Ground-state bootstrap of three planar rotors with dipole-like coupling

The angles φⱼ have period 2π, and nⱼ = −i ∂/∂φⱼ has no cut-off. H = n₁² + n₂² + n₃² + V, with
  V = −6 cos(φ₁ + φ₂) − 2 cos(φ₁ − φ₂) − 6 cos(φ₂ + φ₃) − 2 cos(φ₂ − φ₃).
Bound the ground energy E₀ on both sides.

Bounds are rounded outwards (lower ones down, upper ones up). Gaps and growth factors come from the printed numbers.

The ground state is invariant under (φ₁, φ₂, φ₃) → (−φ₁, −φ₂, −φ₃), (φ₁, φ₂, φ₃) → (φ₁ + π, φ₂ + π, φ₃ + π) and (φ₁, φ₃) → (φ₃, φ₁). For an angle θ, write i[H, θ] = 2κm with [θ, m] = i, and V′ = i[m, V]. The stationarity of m sin tθ is the recursion 2κt⟨m cos tθ m⟩ = ⟨V′ sin tθ⟩ − ½κt³⟨cos tθ⟩. For instance, at t = 1:
  θ = φ₁ + φ₂: κ = 2, m = 0.5n₁ + 0.5n₂, V′ = 6 sin(φ₁ + φ₂) + 3 sin(φ₂ + φ₃) + sin(φ₂ − φ₃)
    ⟨m cos θ m⟩ = 0.75 − 0.25⟨cos(φ₁ + φ₂)⟩ + 0.125⟨cos(φ₁ + φ₃)⟩ + 0.375⟨cos(φ₁ − φ₃)⟩ − 0.75⟨cos(2φ₁ + 2φ₂)⟩ − 0.375⟨cos(φ₁ + 2φ₂ + φ₃)⟩ − 0.125⟨cos(φ₁ + 2φ₂ − φ₃)⟩
  θ = φ₁ − φ₂: κ = 2, m = 0.5n₁ − 0.5n₂, V′ = 2 sin(φ₁ − φ₂) − 3 sin(φ₂ + φ₃) − sin(φ₂ − φ₃)
    ⟨m cos θ m⟩ = 0.25 + 0.375⟨cos(φ₁ + φ₃)⟩ + 0.125⟨cos(φ₁ − φ₃)⟩ − 0.25⟨cos(φ₁ − φ₂)⟩ − 0.25⟨cos(2φ₁ − 2φ₂)⟩ − 0.125⟨cos(φ₁ − 2φ₂ + φ₃)⟩ − 0.375⟨cos(φ₁ − 2φ₂ − φ₃)⟩

For a real periodic F, H is the local energy ε = (H exp F)/exp F plus a positive form in the operators ∂ⱼ − ∂ⱼF. Take
  F = 0.8 cos(φ₁ + φ₂) + 0.4 cos(φ₁ − φ₂) + 0.8 cos(φ₂ + φ₃) + 0.4 cos(φ₂ − φ₃)
  ∂₁F = −0.8 sin(φ₁ + φ₂) − 0.4 sin(φ₁ − φ₂)
  ∂₂F = −0.8 sin(φ₁ + φ₂) + 0.4 sin(φ₁ − φ₂) − 0.8 sin(φ₂ + φ₃) − 0.4 sin(φ₂ − φ₃)
  ∂₃F = −0.8 sin(φ₂ + φ₃) + 0.4 sin(φ₂ − φ₃)
  ε = −1.6 − 4.4 cos(φ₁ + φ₂) − 0.64 cos(φ₁ + φ₃) − 0.8 cos(φ₁ − φ₃) − 1.2 cos(φ₁ − φ₂) − 4.4 cos(φ₂ + φ₃) − 1.2 cos(φ₂ − φ₃) + 0.64 cos(2φ₁ + 2φ₂) + 0.16 cos(2φ₁ − 2φ₂) + 0.64 cos(φ₁ + 2φ₂ + φ₃) + 0.32 cos(φ₁ + 2φ₂ − φ₃) + 0.16 cos(φ₁ − 2φ₂ + φ₃) + 0.32 cos(φ₁ − 2φ₂ − φ₃) + 0.64 cos(2φ₂ + 2φ₃) + 0.16 cos(2φ₂ − 2φ₃)
A sum of squares proves ε ≥ −11.3, so E₀ ≥ −11.3. With more harmonics,
  F = 1.21 cos(φ₁ + φ₂) + 0.2 cos(φ₁ − φ₃) + 0.43 cos(φ₁ − φ₂) + 0.93 cos(φ₂ + φ₃) + 0.43 cos(φ₂ − φ₃) − 0.06 cos(2φ₁ + 2φ₂) − 0.05 cos(φ₁ + 2φ₂ + φ₃)
  ε = −2.7607 − 3.3361 cos(φ₁ + φ₂) − 0.9202 cos(φ₁ + φ₃) − 0.9282 cos(φ₁ − φ₃) − 1.226 cos(φ₁ − φ₂) − 4.2005 cos(φ₂ + φ₃) − 1.226 cos(φ₂ − φ₃) + 0.9841 cos(2φ₁ + 2φ₂) + 0.0731 cos(2φ₁ + φ₂ + φ₃) + 0.3536 cos(2φ₁ + φ₂ − φ₃) + 0.04 cos(2φ₁ − 2φ₃) + 0.086 cos(2φ₁ − φ₂ − φ₃) + 0.1849 cos(2φ₁ − 2φ₂) − 0.0215 cos(φ₁ + 3φ₂) + 0.8493 cos(φ₁ + 2φ₂ + φ₃) + 0.5203 cos(φ₁ + 2φ₂ − φ₃) + 0.0215 cos(φ₁ + φ₂ + 2φ₃) + 0.086 cos(φ₁ + φ₂ − 2φ₃) + 0.186 cos(φ₁ − φ₂ − 2φ₃) + 0.1849 cos(φ₁ − 2φ₂ + φ₃) + 0.3999 cos(φ₁ − 2φ₂ − φ₃) − 0.0215 cos(3φ₂ + φ₃) + 0.8649 cos(2φ₂ + 2φ₃) + 0.1849 cos(2φ₂ − 2φ₃) − 0.2904 cos(3φ₁ + 3φ₂) − 0.024 cos(3φ₁ + 2φ₂ − φ₃) − 0.2931 cos(2φ₁ + 3φ₂ + φ₃) − 0.0516 cos(2φ₁ + 3φ₂ − φ₃) − 0.1395 cos(φ₁ + 3φ₂ + 2φ₃) + 0.0144 cos(4φ₁ + 4φ₂) + 0.018 cos(3φ₁ + 4φ₂ + φ₃) + 0.0075 cos(2φ₁ + 4φ₂ + 2φ₃)
Now ε ≥ −10.61, so E₀ ≥ −10.61.

At level L, an operator O combines products of up to L of V's exponentials, and of up to L − 1 with one nⱼ. Every state has ⟨O†O⟩ ≥ 0, and the ground state is stationary and has ⟨O†[H, O]⟩ ≥ 0 too. The least and greatest ⟨H⟩ that they allow bound E₀, by exactly checked semidefinite duals. The gap is from the lower bound to the best trial energy, relative to the zero-point energy, E₀ − min V ≈ 6.29.

L | operators | lower, from ⟨O†O⟩ alone | lower | upper | gap | seconds
1 | 12 | −10.33 | −10.22 | none | 0.081 | 0.1
2 | 62 | −9.750 | −9.725 | −7.77 | 0.0019 | 1

Trial states give E₀ ≤ −9.55 (a product state) and E₀ ≤ −9.713 (all |nⱼ| ≤ 9). With constraints left out at level 2:

restriction | lower | distance from the best trial energy grows by
no exponential multiplies an nⱼ | −9.83 | ×9.8
only multiples of one term's angle | −9.731 | ×1.5
⟨O†[H, O]⟩ ≥ 0 only at level 1, stationarity kept | −9.748 | ×2.9
no new operator uses φ₁ + φ₂ or φ₂ + φ₃ | −9.91 | ×16
no new operator uses φ₁ − φ₂ or φ₂ − φ₃ | −9.86 | ×12

The constraints bound other means too. The last two columns are uncertified.

mean of | certified at level 2, with ⟨H⟩ ≤ the trial energy | an optimum of ⟨O†O⟩ ≥ 0 at level 1 | product state
cos(φ₁ − φ₂) | [0.718, 0.732] | 0.74 | 0.79
cos(φ₁ + φ₂) | [0.8100, 0.8132] | 0.81 | 0.79
n₁² | [0.848, 0.872] | 0.69 | 0.89
n₁n₂ | [0.200, 0.219] | 0.17 | 0 within 10⁻⁴

The harmonic approximation min V + ½Σω, with min V ≈ −16 and ω ≈ 3.18, 4, 6.15, gives −9.335, which is provably too high.